What does it cost to align the spins of Ba⁸⁺?

Ba⁸⁺ (cadmium-like barium) has 48 electrons and a fixed nucleus, with H = Σᵢ(−½∇ᵢ² − 56/rᵢ) + W (continuum, nonrelativistic, atomic units), where W sums 1/rᵢⱼ over 1128 pairs. Bound the lowest energy E(S) at total spin S = 0, 4, 7, 11, 14, 18, 19, 23 and 24, and compare it with the ground state's, E₀.

Bounds, including those on the percentage cost of full polarization, are rounded outwards (lower ones down, upper ones up). Gaps and percentages come from the printed numbers.

The Hartree–Fock determinant [Kr] 4d¹⁰ 5s² ¹S gives E₀ ≤ −7868. A multiplet of spin S or more has a component with 24 + S electrons up and 24 − S down, which fill levels separately. Without W, shell n holds n² of each at −1568/n²:

S | up, by shell | down, by shell | Σ 1/(2n²) | E(S) ≥
0 | 1 + 4 + 9 + 10 | 1 + 4 + 9 + 10 | 29/8 | −11368
4 | 1 + 4 + 9 + 14 | 1 + 4 + 9 + 6 | 29/8 | −11368
7 | 1 + 4 + 9 + 16 + 1 | 1 + 4 + 9 + 3 | 2891/800 | −11333
11 | 1 + 4 + 9 + 16 + 5 | 1 + 4 + 8 | 319/90 | −11116
14 | 1 + 4 + 9 + 16 + 8 | 1 + 4 + 5 | 1547/450 | −10781
18 | 1 + 4 + 9 + 16 + 12 | 1 + 4 + 1 | 1483/450 | −10335
19 | 1 + 4 + 9 + 16 + 13 | 1 + 4 | 163/50 | −10224
23 | 1 + 4 + 9 + 16 + 17 | 1 | 71/25 | −8907
24 | 1 + 4 + 9 + 16 + 18 | 0 | 59/25 | −7401

This already excludes S = 24 for the ground state. Smearing the 48 electrons to Gaussians of width s lowers their repulsion, and their difference from a screening charge (charges q shaped like exp(−r²/a²)) has a positive Coulomb energy. Dropping that square gives Onsager's inequality W ≥ Σᵢu(rᵢ) − D, with u(r) = maxₛ[Σq erf(r/√(a² + s²))/r − 1/(√(2π)s)] and D = ΣΣqq′/√(π(a² + a′²)). That leaves independent electrons, whose lowest levels we add up. In −½∇² − 56/r + u with no condition on the spin, (q, a) = (1.8, 0.027), (6.4, 0.08), (17.5, 0.22), (21.9, 0.67) gives D ≤ 2861.19 and, per electron, the lower bounds 1s² −1328.52, 2s² −210.89, 2p⁶ −200.37, 3s² −48.82, 3p⁶ −44.13, 3d¹⁰ −35.17, 4s² −13.24, 4p⁶ −11.46, 4d¹⁰ −8.28, 5s² −5.09, so E₀ ≥ −5183.38 − 2861.19 ≥ −8045.

Refitting the screening for each S, and taking a determinant of that spin, brackets each excitation energy:

S | determinant | E(S) ≤ | E(S) ≥ | E(S) − E₀
0 | [Kr] 4d¹⁰ 5s² | −7868 | −8045 | 0 to 177
4 | [Kr] 4d⁷ 4f² 5s 5p² | −7857 | −8033 | 0 to 188
7 | [Ar] 3d¹⁰ 4s² 4p⁵ 4d⁵ 4f⁶ 5s 5p | −7844 | −8018 | 0 to 201
11 | [Ar] 3d⁹ 4s 4p³ 4d⁵ 4f⁷ 5s 5p³ 5d | −7793 | −7960 | 0 to 252
14 | [Ar] 3d⁶ 4s 4p³ 4d⁵ 4f⁷ 5s 5p³ 5d⁴ | −7691 | −7849 | 19 to 354
18 | [Ne] 3s² 3p³ 3d⁵ 4s 4p³ 4d⁵ 4f⁷ 5s 5p³ 5d⁵ 5f³ | −7509 | −7653 | 215 to 536
19 | [Ne] 3s 3p³ 3d⁵ 4s 4p³ 4d⁵ 4f⁷ 5s 5p³ 5d⁵ 5f⁴ | −7455 | −7594 | 274 to 590
23 | 1s² 2s 2p³ 3s 3p³ 3d⁵ 4s 4p³ 4d⁵ 4f⁷ 5s 5p³ 5d⁵ 5f⁷ 6s | −6557 | −6662 | 1206 to 1488
24 | 1s 2s 2p³ 3s 3p³ 3d⁵ 4s 4p³ 4d⁵ 4f⁷ 5s 5p³ 5d⁵ 5f⁷ 6s 6p | −5181 | −5265 | 2603 to 2864

Here are the certificates for four of these rows. For S = 11, (q, a) = (2.1, 0.029), (7.3, 0.089), (18.4, 0.25), (19.5, 0.78) and D ≤ 2721.56 (the unrounded sum of self-energies near 60.7, 239, 540, 194 and cross terms near 185, 173, 59.2, 571, 205, 494). For S = 14, (q, a) = (2.3, 0.03), (8.3, 0.097), (17.8, 0.29), (19, 0.88) and D ≤ 2537.84 (the unrounded sum of self-energies near 70.3, 283, 436, 164 and cross terms near 212, 158, 56.0, 545, 201, 412). For S = 19, (q, a) = (2.7, 0.032), (9.5, 0.11), (15.8, 0.35), (19.7, 1) and D ≤ 2310.23 (the unrounded sum of self-energies near 90.9, 327, 285, 155 and cross terms near 253, 137, 60.0, 462, 210, 332). For S = 24, (q, a) = (2.1, 0.046), (7.1, 0.14), (16.5, 0.37), (21.6, 1) and D ≤ 1814.43 (the unrounded sum of self-energies near 38.2, 144, 294, 186 and cross terms near 114, 105, 51.1, 334, 171, 377). Lower bounds on the filled levels:

subshell | S = 11 | S = 14 | S = 19 | S = 24
1s | 1↑ 1↓ −1334.02 | 1↑ 1↓ −1342.49 | 1↑ 1↓ −1352.72 | 1↑ −1412.26
2s | 1↑ 1↓ −215.58 | 1↑ 1↓ −222.98 | 1↑ 1↓ −232.30 | 1↑ −261.73
2p | 3↑ 3↓ −205.23 | 3↑ 3↓ −212.91 | 3↑ 3↓ −222.52 | 3↑ −256.31
3s | 1↑ 1↓ −51.99 | 1↑ 1↓ −56.46 | 1↑ −62.81 | 1↑ −74.33
3p | 3↑ 3↓ −47.39 | 3↑ 3↓ −52.05 | 3↑ −58.60 | 3↑ −71.26
3d | 5↑ 4↓ −38.65 | 5↑ 1↓ −43.83 | 5↑ −50.97 | 5↑ −65.15
4s | 1↑ −15.05 | 1↑ −16.88 | 1↑ −19.63 | 1↑ −23.86
4p | 3↑ −13.24 | 3↑ −15.06 | 3↑ −17.81 | 3↑ −22.27
4d | 5↑ −9.98 | 5↑ −11.77 | 5↑ −14.57 | 5↑ −19.17
4f | 7↑ −5.99 | 7↑ −7.63 | 7↑ −10.55 | 7↑ −14.79
5s | 1↑ −5.70 | 1↑ −6.21 | 1↑ −7.02 | 1↑ −8.48
5p | 3↑ −5.06 | 3↑ −5.53 | 3↑ −6.28 | 3↑ −7.75
5d | 1↑ −3.98 | 4↑ −4.36 | 5↑ −5.01 | 5↑ −6.38
5f | empty | empty | 4↑ −3.53 | 7↑ −4.57
6s | empty | empty | empty | 1↑ −3.89
6p | empty | empty | empty | 1↑ −3.59

So E(11) ≥ −5238.21 − 2721.56 ≥ −7960, E(14) ≥ −5311.16 − 2537.84 ≥ −7849, E(19) ≥ −5283.41 − 2310.23 ≥ −7594 and E(24) ≥ −3449.93 − 1814.43 ≥ −5265. As −7849 > −7868, every ground state of Ba⁸⁺ has S ≤ 13. S = 11 is not excluded: its determinant is 75 above the best one, but its gap is 167. Between neighbouring rows the bounds prove E(14) < E(18), E(19) < E(23) and E(23) < E(24).

Each gap, split by evaluating the steps in the determinant, against its exchange energy X (uncertified):

S | gap | smearing loss | dropped square | the rest | X | gap/X
0 | 177 | 77 | 98 | 2 | 186 | 0.95
4 | 176 | 76 | 98 | 2 | 185 | 0.95
7 | 174 | 75 | 97 | 2 | 186 | 0.94
11 | 167 | 72 | 93 | 2 | 185 | 0.90
14 | 158 | 68 | 88 | 2 | 180 | 0.88
18 | 144 | 61 | 81 | 2 | 176 | 0.82
19 | 139 | 58 | 79 | 2 | 176 | 0.79
23 | 105 | 42 | 60 | 3 | 162 | 0.65
24 | 84 | 31 | 52 | 1 | 148 | 0.57

From S = 0 to 24 the antiparallel pairs, which no Fermi hole keeps apart, go from 576 to 0, and the smearing loss from 41% to 21% of X. Full polarization costs between 33.0% and 35.6% of the total binding energy.